A moment hierarchy for spins 1 on a polyhedron of 16 triangles and 10 quadrilaterals

All 20 sites have spin s = 1. H = Σ J Sᵢ·Sⱼ over 44 bonds:
J = 1 on the path 1–2–…–20, 1–4, 1–6, 2–7, 3–8, 5–8, 5–9, 5–11, 5–12, 6–11, 7–9, 7–10, 7–11, 9–12, 9–16, 10–16, 10–17, 10–18, 11–18, 12–16, 12–18, 13–16, 13–18, 14–19, 15–20, 17–20
It has 3.5×10⁹ states and 8 site symmetries. Enclose its ground-state energy E₀.

Bounds are rounded outwards (lower ones down, upper ones up). Gaps and percentages come from the printed bounds.

Luttinger–Tisza. As a matrix, J + diag(μ) ⪰ 0 for μ = 2.98 on {1,2,3,4,14,15,19,20}, 4.15 on {5,7,16,18}, 2.83 on {6,8,13,17} and 2.47 on {9,10,11,12}. Then H + ½Σ μSᵢ² is a sum of squares, and E₀ ≥ −½Σ μ s(s+1) = −½(8×2.98×2 + 4×4.15×2 + 4×2.83×2 + 4×2.47×2) ≥ −61.640. With s² instead, unentangled states have ⟨H⟩ ≥ −30.820.

Or split H into solvable pieces and their symmetry images, and add up the minima. S(A) sums the spins on the sites A:
  S₂·S(1,3,7) ≥ −1×(3 + 1) = −4; likewise S₄·S(1,3,5), S₁₅·S(14,16,20) and S₁₉·S(14,18,20)
  0.25 S(5,6,11)² ≥ 0 [8 images]
  0.25 S(5,9,12)² ≥ 0 [8 images]
  0.5 S₆·S(1,5) ≥ −0.5×1×(2 + 1) = −1.5 [8 images]
Pairs in several pieces get their full J: 2×0.5 = 1 on 1–6, 5–6, 5–9, 5–12, 6–11, 9–10 (and pairs equivalent by symmetry). Subtract the squares' s(s+1) terms, 12×2 = 24. So E₀ ≥ −4×4 − 8×1.5 − 24 = −52. Luttinger–Tisza's optimum would make S₂·S(1,3,7) ≈ −6.0, below its minimum.

From above, couple spins of sizes a and b to c (a ⊗ b → c), step by step. In a coupled state Sᵢ acts as gᵢS(A) (projection theorem), with g = 1 at first. Joining A to B adds the energy K times the product S(A)·S(B), where K = Σ J gᵢgⱼ over the bonds between them:
  Align S(2,4,6) to 3: g = 1/3.
  Align S(3,5,7) to 3: g = 1/3.
  Align S(9,11) to 2: g = 1/2.
  Align S(10,12) to 2: g = 1/2.
  Align S(13,15,17) to 3: g = 1/3.
  Align S(14,18,20) to 3: g = 1/3.
  S(14,18,20) with S₁₉, 3 ⊗ 1 → 2: product (6 − 12 − 2)/2 = −4, K = 3×1×(1/3) = 1, energy −4; g scales by (12 − 4)/6 = 4/3 and −1/3.
  S₁ with S(2,4,6), 1 ⊗ 3 → 2: product (6 − 2 − 12)/2 = −4, K = 3×1×(1/3) = 1, energy −4; g scales by (2 − 4)/6 = −1/3 and 4/3.
  S(9,11) with S(10,12), 2 ⊗ 2 → 0: product (0 − 6 − 6)/2 = −6, K = 4×1×(1/2)×(1/2) = 1, energy −6.
  S(3,5,7) with S₈, 3 ⊗ 1 → 2: product (6 − 12 − 2)/2 = −4, K = 3×1×(1/3) = 1, energy −4; g scales by (12 − 4)/6 = 4/3 and −1/3.
  S(1,2,4,6) with S(3,5,7,8), 2 ⊗ 2 → 0: product (0 − 6 − 6)/2 = −6, K = 6×1×(4/9)×(4/9) = 32/27, energy −64/9.
  S(14,18,19,20) with S₁₆, 2 ⊗ 1 → 3: product (12 − 6 − 2)/2 = 2, K = 0, energy 0; g scales by (6 + 2)/12 = 2/3 and 1/3.
  S(13,15,17) with S(14,16,18,19,20), 3 ⊗ 3 → 0: product (0 − 12 − 12)/2 = −12, K = 6×1×(8/27)×(1/3) + 3×1×(1/3)×(1/3) = 25/27, energy −100/9.
So E₀ ≤ −3×4 − 6 − 64/9 − 100/9 = −326/9, with S = 0.

Matrix-product states of spin 1 keeping 10, 30, 100 and 300 multiplets (16 s) certify E₀ ≤ −38.388, −38.707, −38.729 and −38.729. From below, minimize ⟨H⟩ over moments that obey ⟨O†O⟩ ≥ 0 for O in a growing span of operators, and two commutator conditions that any ground state meets. Quadratics are Sᵢ·Sⱼ, Sᵢ×Sⱼ and the symmetric traceless tensors SᵢᵃSⱼᵇ (also with i = j). Gaps are relative to the best trial energy, −38.729:
  the identity and the 20 spins, which is Luttinger–Tisza with the best μ (40 moments, <0.1 s): E₀ ≥ −61.560, gap 59%
  + quadratics on the 44 bonds (534 moments, 0.3 s): E₀ ≥ −40.628, gap 4.9%
  + quadratics on 110 pairs within distance 2 (1847 moments, 3 s): E₀ ≥ −39.632, gap 2.3%
  + quadratics on all 190 pairs (2700 moments, 17 s): E₀ ≥ −39.491, gap 2.0%
  + ⟨[H, Sᵢ·Sⱼ×Sₖ]⟩ = 0 (2700 moments, 15 s): E₀ ≥ −39.468, gap 1.9%
  + ⟨[O†, [H, O]]⟩ ≥ 0 (2700 moments, 46 s): E₀ ≥ −39.369, gap 1.7%
So −1.9685 ≤ E₀/20 ≤ −1.9364. Entanglement gains at least −30.82 + 38.729 = 7.909, and the enclosure's width, 0.64, is 8.1% of that.

The quadratics gain 22.069 in reaching −39.491. That bound falls to −41.385 (9% of the gain lost) without Sᵢ·Sⱼ, falls to −48.460 (41% of the gain lost) without Sᵢ×Sⱼ and falls to −39.496 (under 1% of the gain lost) without the tensors.

Uncertified mean ⟨Sᵢ·Sⱼ⟩ in the last relaxation (trial state in brackets), for 54 of the 190 pairs:
  distance 1: −1.290 (−1.282) on 8 pairs like 1–2, −1.283 (−1.280) on 4 pairs like 1–6, −1.204 (−1.206) on 4 pairs like 2–7, −1.101 (−1.122) on 8 pairs like 5–6, −0.399 (−0.344) on 8 pairs like 5–9, −0.454 (−0.422) on 4 pairs like 5–12, −0.299 (−0.217) on 4 pairs like 6–11
  distance 2: 0.931 (0.936) on 2 pairs like 1–3
  distance 3: −0.873 (−0.900) on 4 pairs like 1–8
  distance 4: −0.258 (−0.349) on 8 pairs like 1–13
The pieces' gap of 34% arises as the trial state's unrounded correlations give S₂·S(1,3,7) ≈ −3.77 against −4, 0.25 S(5,6,11)² ≈ 0.66 against 0, 0.25 S(5,9,12)² ≈ 0.59 against 0 and 0.5 S₆·S(1,5) ≈ −1.20 against −1.5.

With ⟨H⟩ at most the trial energy, quadratics and commutators certify that in any ground state ⟨Sᵢ·Sⱼ⟩, averaged over the 4 pairs like 6–11, is in [−0.929, 0.4], which leaves its sign open. Likewise S(S+1) ≤ 7.9, so the total spin is at most 2.